Where Temple's bound loses for ¹A′ and ³A′ in LiH₂³⁺ (isosceles triangle with apex angle 120°, R = 1.25 bohr)

Two electrons move in the continuum around fixed nuclei: Li and H(2) are each a distance R from H(1), at an angle of 120°, where R = 1.25. In atomic units Ĥ = h₁ + h₂ + 1/r₁₂, with h = −∇²/2 − 3/r_Li − 1/r_H(1) − 1/r_H(2). Energies omit the nuclear repulsion, 1/1.25 + 3/1.25 + 3/2.165 ≈ 4.586. The point group is Cs, with Li at (0.66, 0, 0), H(1) at (−0.52, −0.41, 0) and H(2) at (−1.46, 0.41, 0). In each of the sectors ¹A′ (totally symmetric) and ³A′, the levels are E₀ ≤ E₁ ≤ …, with each multiplet counted once. How is a trial function's residual spread over kinetic energy, and what does weighting it gain?

Bounds are rounded outwards (lower ones and ρ down, upper ones up), and gaps and percentages come from the printed numbers. Gaps, w and w·m are rounded up, and shares of ‖r‖² down.

Certified lower bounds on the levels of h include −5.792 (1a′), −3.077 (2a′), −2.266 (3a′) and −1.917 (4a′). Their sums bound the levels of Ĥ, as the repulsion is positive. Bazley's projection, 1/r₁₂ ≥ (Q r₁₂ Q)⁻¹ with Q spanned by the pairs of 40 orbitals, restores part of it:

sector | some low configurations without repulsion | Bazley's E₀ ≥ | Bazley's E₁ ≥
¹A′ | (1a′)² −11.584, 1a′ 2a′ −8.869, 1a′ 3a′ −8.058 | −10.014 | −8.098
³A′ | 1a′ 2a′ −8.869, 1a′ 3a′ −8.058, 1a′ 4a′ −7.709 | −8.208 | −7.403

For a normalized ψ of K symmetrized correlated Gaussians, λ = ⟨Ĥ⟩ is an upper bound and r = (Ĥ − λ)ψ is the residual. If λ < ρ ≤ E₁, then (Ĥ − E₀)(Ĥ − ρ) ≥ 0, which gives Temple's E₀ ≥ λ − ‖r‖²/(ρ − λ). Even with half its kinetic energy, h is certified to stay above −11. So with T the electrons' kinetic energy and any s > 0, Ĥ + c ≥ (T + s)/2 for c = 22 + s/2. Dividing the product by Ĥ + c discounts the residual's short wavelengths, and gives the weighted bound E₀ ≥ λ − μ(ρ + c)/(ρ − λ) for a certified μ ≥ 2⟨r|(T + s)⁻¹|r⟩. Both norms are rounded up far enough to cover the rounding of λ.

Both norms come from m(t) = ⟨r|exp(−tT)|r⟩, in which kinetic energies above about 1/t are damped: ‖r‖² = m(0), and μ must be at least 2∫exp(−st)m(t)dt over t > 0. That integrand is convex, so trapezoids overestimate it, and any μ ≥ Σ w·m will do. The weight w is exp(−st) times the lengths of the intervals beside t, with 2/s for the unbounded one. Each sector's first table has m for several bases, and that sum for the largest, all rounded up. Its second compares some smaller bases' gaps with their error, estimated by the height δ of their λ above the best one.

¹A′ has ρ = −8.098, s = 5 and c = 24.5:

t | m, K = 16 | m, K = 64 | m, K = 256 | w | w·m
0 | 7.67 | 1.34 | 0.296 | 1.00×10⁻⁶ | 2.96×10⁻⁷
1×10⁻⁶ | not computed | not computed | 0.00608 | 5.00×10⁻⁶ | 3.04×10⁻⁸
5×10⁻⁶ | not computed | 0.175 | 0.00151 | 1.90×10⁻⁵ | 2.87×10⁻⁸
2×10⁻⁵ | not computed | 0.0690 | 0.000691 | 9.50×10⁻⁵ | 6.57×10⁻⁸
0.0001 | 1.57 | 0.0230 | 0.000290 | 0.000480 | 1.40×10⁻⁷
0.0005 | 0.499 | 0.00685 | 0.000112 | 0.00190 | 2.13×10⁻⁷
0.002 | 0.179 | 0.00227 | 4.49×10⁻⁵ | 0.00941 | 4.23×10⁻⁷
0.01 | 0.0398 | 0.000552 | 1.17×10⁻⁵ | 0.0457 | 5.35×10⁻⁷
0.05 | 0.00773 | 0.000115 | 1.62×10⁻⁶ | 0.148 | 2.40×10⁻⁷
0.2 | 0.00118 | 1.87×10⁻⁵ | 1.84×10⁻⁷ | 0.203 | 3.74×10⁻⁸

The sum is at most 2.01×10⁻⁶. With μ = 2.01×10⁻⁶ and λ = −9.8751714 the gap is 2.01×10⁻⁶·16.402/1.7771714 ≤ 0.0000186, against Temple's 0.296/1.7771714 ≤ 0.167. So E₀ ∈ [−9.8751900, −9.8751714].

K | λ | δ | ‖r‖² | μ | Temple gap/δ | weighted gap/δ
4 | −9.806 | 0.0692 | 23.0 | 0.127 | 195 | 18
8 | −9.858 | 0.0172 | 13.3 | 0.0336 | 439 | 18
16 | −9.8720 | 0.00317 | 7.67 | 0.00737 | 1364 | 21
32 | −9.87470 | 0.000471 | 3.16 | 0.00108 | 3776 | 21
64 | −9.875129 | 4.24×10⁻⁵ | 1.34 | 0.000108 | 17784 | 24

³A′ has ρ = −7.403, s = 5 and c = 24.5:

t | m, K = 16 | m, K = 64 | m, K = 256 | w | w·m
0 | 6.75 | 1.47 | 0.348 | 1.00×10⁻⁶ | 3.48×10⁻⁷
1×10⁻⁶ | not computed | not computed | 0.0311 | 5.00×10⁻⁶ | 1.56×10⁻⁷
5×10⁻⁶ | not computed | not computed | 0.00898 | 1.90×10⁻⁵ | 1.71×10⁻⁷
2×10⁻⁵ | not computed | 0.235 | 0.00318 | 9.50×10⁻⁵ | 3.03×10⁻⁷
0.0001 | 2.12 | 0.107 | 0.00106 | 0.000480 | 5.09×10⁻⁷
0.0005 | 0.849 | 0.0311 | 0.000375 | 0.00190 | 7.13×10⁻⁷
0.002 | 0.428 | 0.0108 | 0.000155 | 0.00941 | 1.46×10⁻⁶
0.01 | 0.127 | 0.00270 | 4.55×10⁻⁵ | 0.0457 | 2.08×10⁻⁶
0.05 | 0.0290 | 0.000524 | 8.30×10⁻⁶ | 0.148 | 1.23×10⁻⁶
0.2 | 0.00507 | 7.55×10⁻⁵ | 1.14×10⁻⁶ | 0.203 | 2.32×10⁻⁷

The sum is at most 7.21×10⁻⁶. With μ = 7.21×10⁻⁶ and λ = −8.189912 the gap is 7.21×10⁻⁶·17.097/0.786912 ≤ 0.000157, against Temple's 0.348/0.786912 ≤ 0.443. So E₀ ∈ [−8.190069, −8.189912].

K | λ | δ | ‖r‖² | μ | Temple gap/δ | weighted gap/δ
2 | −7.935 | 0.255 | 25.1 | 0.386 | 185 | 49
4 | −8.078 | 0.112 | 17.8 | 0.144 | 235 | 33
8 | −8.148 | 0.0419 | 12.8 | 0.0698 | 410 | 38
16 | −8.179 | 0.0109 | 6.75 | 0.0185 | 798 | 37
32 | −8.1881 | 0.00181 | 3.77 | 0.00383 | 2653 | 46

At most 2.72 m(t) of ‖r‖² can lie at kinetic energies T < 1/t, so the rest lies higher. That share is shown for the largest basis, using a lower bound on its ‖r‖². The table also gives the factors by which the error and the two norms fall as K grows, and the enclosure's width relative to the ionization energy (the ion's ground energy, from a separate trial function, less this level's upper bound: −5.784 + 9.875 = 4.091 for ¹A′, −5.784 + 8.189 = 2.405 for ³A′).

sector | share of ‖r‖² | K | δ falls by | μ by | ‖r‖² by | width | seconds for the largest basis
¹A′ | 1 − 2.72·0.00608/0.295 ≥ 94% at T > 1000000 | 16 → 64 | 75 | 68 | 5.7 | 0.00045% | 50
³A′ | 1 − 2.72·0.0311/0.347 ≥ 75% at T > 1000000 | 8 → 32 | 23 | 18 | 3.4 | 0.0065% | 49